Ising frustrated two-leg ladder, with J₁, J₂, J₃, J₄, J₅ and h

Each cell of an infinite frustrated two-leg ladder has spins a and b, each ±1. A prime marks a spin of the previous cell, and a double prime one of the cell before that. The energy is the sum over cells of w = J₁ab + J₂(aa′ + bb′) + J₃(ab′ + ba′) + J₄aba′b′ + J₅(aa″ + bb″) − h(a + b). Bound the least energy per cell, E₀, over all sequences, for (J₁, J₂, J₃, J₄, J₅, h) = (1, −2, −1, 7, 3, 2), (−1, 1, 1, 1, 2, 4) and (2, 1, 1, 1, 1, 1).

Write a cell (a, b) as U = ++, X = +−, Y = −+ or D = −−. A sequence is a walk v → v′ on 16 states, the last two cells, and w(x) is the cost of appending x. For any function u, u(v′) − u(v) telescopes, so E₀ ≥ min [w + u(v′) − u(v)] over all steps. Any cycle's mean cost is an upper bound, and the best u reaches the minimum mean cycle.

For (1, −2, −1, 7, 3, 2), no step is cheaper than appending U to DX, so E₀ ≥ 1 − 7 − 6 − 4 = −16. Howard's policy iteration chooses one step p from each state, at first the cheapest. It keeps the best cycle, reroutes the states that miss it, and solves u(v) = w − (cycle mean) + u(v′) along p. The next round takes the steps of least w + u(v′). The table gives each round's p, after rerouting, and its u.

v | w(U) | w(X) | w(Y) | w(D) | p₁ | u₁ | p₂ | u₂ | p₃ | u₃
UU | 4 | −8 | −8 | 12 | X | 5 | X | 5 | X | 5
UX | −4 | 4 | 8 | −8 | D | 0 | D | 0 | D | 0
UY | −4 | 8 | 4 | −8 | D | 12 | U | 8 | U | 8
UD | 16 | −8 | −8 | 0 | Y | 1 | Y | 1 | Y | 1
XU | −2 | −2 | −14 | 18 | Y | 11 | Y | 7 | Y | 7
XX | −10 | 10 | 2 | −2 | D | 6 | D | 6 | D | 6
XY | −10 | 14 | −2 | −2 | U | 2 | U | 2 | U | 2
XD | 10 | −2 | −14 | 6 | Y | −5 | Y | −5 | Y | −5
YU | −2 | −14 | −2 | 18 | X | −1 | X | −1 | X | −1
YX | −10 | −2 | 14 | −2 | D | 6 | D | 6 | D | 6
YY | −10 | 2 | 10 | −2 | U | 2 | U | 2 | U | 2
YD | 10 | −14 | −2 | 6 | Y | 7 | Y | 7 | X | 3
DU | −8 | −8 | −8 | 24 | U | 10 | X | 5 | X | 5
DX | −16 | 4 | 8 | 4 | U | 8 | U | 4 | U | 4
DY | −16 | 8 | 4 | 4 | U | −4 | U | −4 | U | −4
DD | 4 | −8 | −8 | 12 | Y | 1 | Y | 1 | Y | 1

Gaps are relative to the full range of the energy per cell, from the minimum to the maximum mean cycle, 33.
Round 1: repeating (DYUX) gives E₀ ≤ −13. The worst step, DU → UX, gives E₀ ≥ −8 − 10 = −18, a gap of 15%.
Round 2: repeating (DYUX) gives E₀ ≤ −13. The worst step, YD → DX, gives E₀ ≥ −14 + 4 − 7 = −17, a gap of 12%.
Round 3: repeating (DYUX) gives E₀ ≤ −13. Take u = u₃. Then no excess Δ = w + u(v′) − u(v) + 13 is negative:

v | u | Δ(U) | Δ(X) | Δ(Y) | Δ(D)
UU | 5 | 17 | 0 | 8 | 21
UX | 0 | 16 | 23 | 23 | 0
UY | 8 | 0 | 19 | 11 | 0
UD | 1 | 33 | 8 | 0 | 13
XU | 7 | 9 | 4 | 0 | 25
XX | 6 | 4 | 23 | 11 | 0
XY | 2 | 0 | 31 | 11 | 12
XD | −5 | 33 | 20 | 0 | 25
YU | −1 | 17 | 0 | 20 | 33
YX | 6 | 4 | 11 | 23 | 0
YY | 2 | 0 | 19 | 23 | 12
YD | 3 | 25 | 0 | 4 | 17
DU | 5 | 5 | 0 | 8 | 33
DX | 4 | 0 | 19 | 19 | 8
DY | −4 | 0 | 31 | 23 | 24
DD | 1 | 21 | 8 | 0 | 25

Δ vanishes along DY → YU → UX → XD → DY, which repeats (UXDY), so E₀ = −J₄ − 2J₅ = −13. The only other such cycle, (UYDX), shares no state with it, so there is no residual entropy. Now vary J₂ alone. As E₀ is concave, certificates at the crossings and limits (not shown) prove the whole table.

a ground state | E₀ | range
(U) | 8 + 2J₂ | J₂ ≤ −21/2
(UXDY) | −13 | −21/2 ≤ J₂ ≤ 19/2
(UXY) | (−20 − 2J₂)/3 | 19/2 ≤ J₂ ≤ 25/2
(XY) | 10 − 2J₂ | J₂ ≥ 25/2

For (−1, 1, 1, 1, 2, 4), no step is cheaper than appending U to DD, so E₀ ≥ −1 − 2 − 2 + 1 − 4 − 8 = −16.

v | w(U) | w(X) | w(Y) | w(D) | p₁ | u₁ | p₂ | u₂ | p₃ | u₃ | p₄ | u₄
UU | 0 | 0 | 0 | 0 | U | 0 | D | 2 | D | 2 | D | 0
UX | −6 | 2 | 2 | 2 | U | −10 | D | 0 | D | 0 | D | −2
UY | −6 | 2 | 2 | 2 | U | −10 | D | 5 | U | 0 | D | −2
UD | −8 | 0 | 0 | 8 | U | −16 | Y | −3 | Y | −3 | U | −16/3
XU | −4 | 4 | −4 | 4 | U | −4 | Y | 6 | U | 3 | Y | −2/3
XX | −10 | 6 | −2 | 6 | U | −14 | Y | −1 | Y | −1 | U | −16/3
XY | −10 | 6 | −2 | 6 | U | −14 | U | −4 | U | −4 | U | −16/3
XD | −12 | 4 | −4 | 12 | U | −20 | Y | −7 | Y | −7 | U | −28/3
YU | −4 | −4 | 4 | 4 | U | −4 | X | 1 | X | 1 | X | −2/3
YX | −10 | −2 | 6 | 6 | U | −14 | X | 2 | U | −2 | U | −16/3
YY | −10 | −2 | 6 | 6 | U | −14 | X | 5 | U | −4 | U | −16/3
YD | −12 | −4 | 4 | 12 | U | −20 | U | −2 | U | −8 | U | −28/3
DU | −8 | 0 | 0 | 8 | U | −8 | X | 5 | U | −1 | U | −8/3
DX | −14 | 2 | 2 | 10 | U | −18 | U | −3 | U | −6 | U | −28/3
DY | −14 | 2 | 2 | 10 | U | −18 | U | −8 | U | −8 | U | −28/3
DD | −16 | 0 | 0 | 16 | U | −24 | U | −6 | U | −12 | U | −40/3

Gaps are relative to the full range, 64/3.
Round 1: repeating (U) gives E₀ ≤ 0. The worst step, UU → UD, gives E₀ ≥ −16, a gap of 75%.
Round 2: repeating (DYUX) gives E₀ ≤ −5. The worst step, YY → YU, gives E₀ ≥ −10 + 1 − 5 = −14, a gap of 42%.
Round 3: repeating (DYUX) gives E₀ ≤ −5. The worst step, XU → UY, gives E₀ ≥ −4 − 3 = −7, a gap of 9.4%.
Round 4: repeating (DUU) gives E₀ ≤ −16/3. Take u = u₄. Then no excess Δ = w + u(v′) − u(v) + 16/3 is negative:

v | u | Δ(U) | Δ(X) | Δ(Y) | Δ(D)
UU | 0 | 16/3 | 10/3 | 10/3 | 0
UX | −2 | 2/3 | 4 | 4 | 0
UY | −2 | 2/3 | 4 | 4 | 0
UD | −16/3 | 0 | 4/3 | 4/3 | 16/3
XU | −2/3 | 2 | 8 | 0 | 14/3
XX | −16/3 | 0 | 34/3 | 10/3 | 22/3
XY | −16/3 | 0 | 34/3 | 10/3 | 22/3
XD | −28/3 | 0 | 28/3 | 4/3 | 40/3
YU | −2/3 | 2 | 0 | 8 | 14/3
YX | −16/3 | 0 | 10/3 | 34/3 | 22/3
YY | −16/3 | 0 | 10/3 | 34/3 | 22/3
YD | −28/3 | 0 | 4/3 | 28/3 | 40/3
DU | −8/3 | 0 | 6 | 6 | 32/3
DX | −28/3 | 0 | 34/3 | 34/3 | 46/3
DY | −28/3 | 0 | 34/3 | 34/3 | 46/3
DD | −40/3 | 0 | 28/3 | 28/3 | 64/3

Δ vanishes along UD → DU → UU → UD, which repeats (UUD), so E₀ = (3J₁ − 2J₂ − 2J₃ + 3J₄ − 2J₅ − 2h)/3 = −16/3. No other cycle ties. A cheapest fault, …(UUD) XUYDUUD (UUD)…, pays 4/3 on UD → DX. Now vary h ≥ 0 alone.

a ground state | E₀ | range
(UXDY) | −5 | 0 ≤ h ≤ 7/2
(UUD) | (−8 − 2h)/3 | 7/2 ≤ h ≤ 5
(UXUY) | −1 − h | 5 ≤ h ≤ 9
(U) | 8 − 2h | h ≥ 9

For (2, 1, 1, 1, 1, 1), no step is cheaper than appending Y to XU, so E₀ ≥ −2 − 1 − 2 = −5.

v | w(U) | w(X) | w(Y) | w(D) | p₁ | u₁
UU | 7 | −3 | −3 | −1 | X | 2
UX | 1 | −1 | −1 | 1 | X | 2
UY | 1 | −1 | −1 | 1 | X | 2
UD | −1 | −3 | −3 | 7 | X | 0
XU | 5 | −1 | −5 | 1 | Y | 0
XX | −1 | 1 | −3 | 3 | Y | 0
XY | −1 | 1 | −3 | 3 | Y | 0
XD | −3 | −1 | −5 | 9 | Y | −2
YU | 5 | −5 | −1 | 1 | X | 0
YX | −1 | −3 | 1 | 3 | X | 0
YY | −1 | −3 | 1 | 3 | X | 0
YD | −3 | −5 | −1 | 9 | X | −2
DU | 3 | −3 | −3 | 3 | X | 2
DX | −3 | −1 | −1 | 5 | U | 0
DY | −3 | −1 | −1 | 5 | U | 0
DD | −5 | −3 | −3 | 11 | U | 0

Round 1: repeating (YYXX) gives E₀ ≤ −3. Take u = u₁. Then no excess Δ = w + u(v′) − u(v) + 3 is negative:

v | u | Δ(U) | Δ(X) | Δ(Y) | Δ(D)
UU | 2 | 10 | 0 | 0 | 0
UX | 2 | 2 | 0 | 0 | 0
UY | 2 | 2 | 0 | 0 | 0
UD | 0 | 4 | 0 | 0 | 10
XU | 0 | 10 | 4 | 0 | 4
XX | 0 | 2 | 4 | 0 | 4
XY | 0 | 2 | 4 | 0 | 4
XD | −2 | 4 | 4 | 0 | 14
YU | 0 | 10 | 0 | 4 | 4
YX | 0 | 2 | 0 | 4 | 4
YY | 0 | 2 | 0 | 4 | 4
YD | −2 | 4 | 0 | 4 | 14
DU | 2 | 6 | 0 | 0 | 4
DX | 0 | 0 | 2 | 2 | 6
DY | 0 | 0 | 2 | 2 | 6
DD | 0 | 0 | 0 | 0 | 14

Δ vanishes along DY → YU → UX → XD → DY, which repeats (UXDY), so E₀ = −J₄ − 2J₅ = −3. The only other such cycles, (UYDX) and (XXYY), share no state with it or each other, so there is no residual entropy. Now vary J₂ alone.

a ground state | E₀ | range
(X) | 2J₂ − 1 | J₂ ≤ −3/2
(UXXUYY) | (2J₂ − 9)/3 | −3/2 ≤ J₂ ≤ 0
(UXDY) | −3 | 0 ≤ J₂ ≤ 2
(UXY) | (−5 − 2J₂)/3 | 2 ≤ J₂ ≤ 7/2
(UD) | 3 − 2J₂ | J₂ ≥ 7/2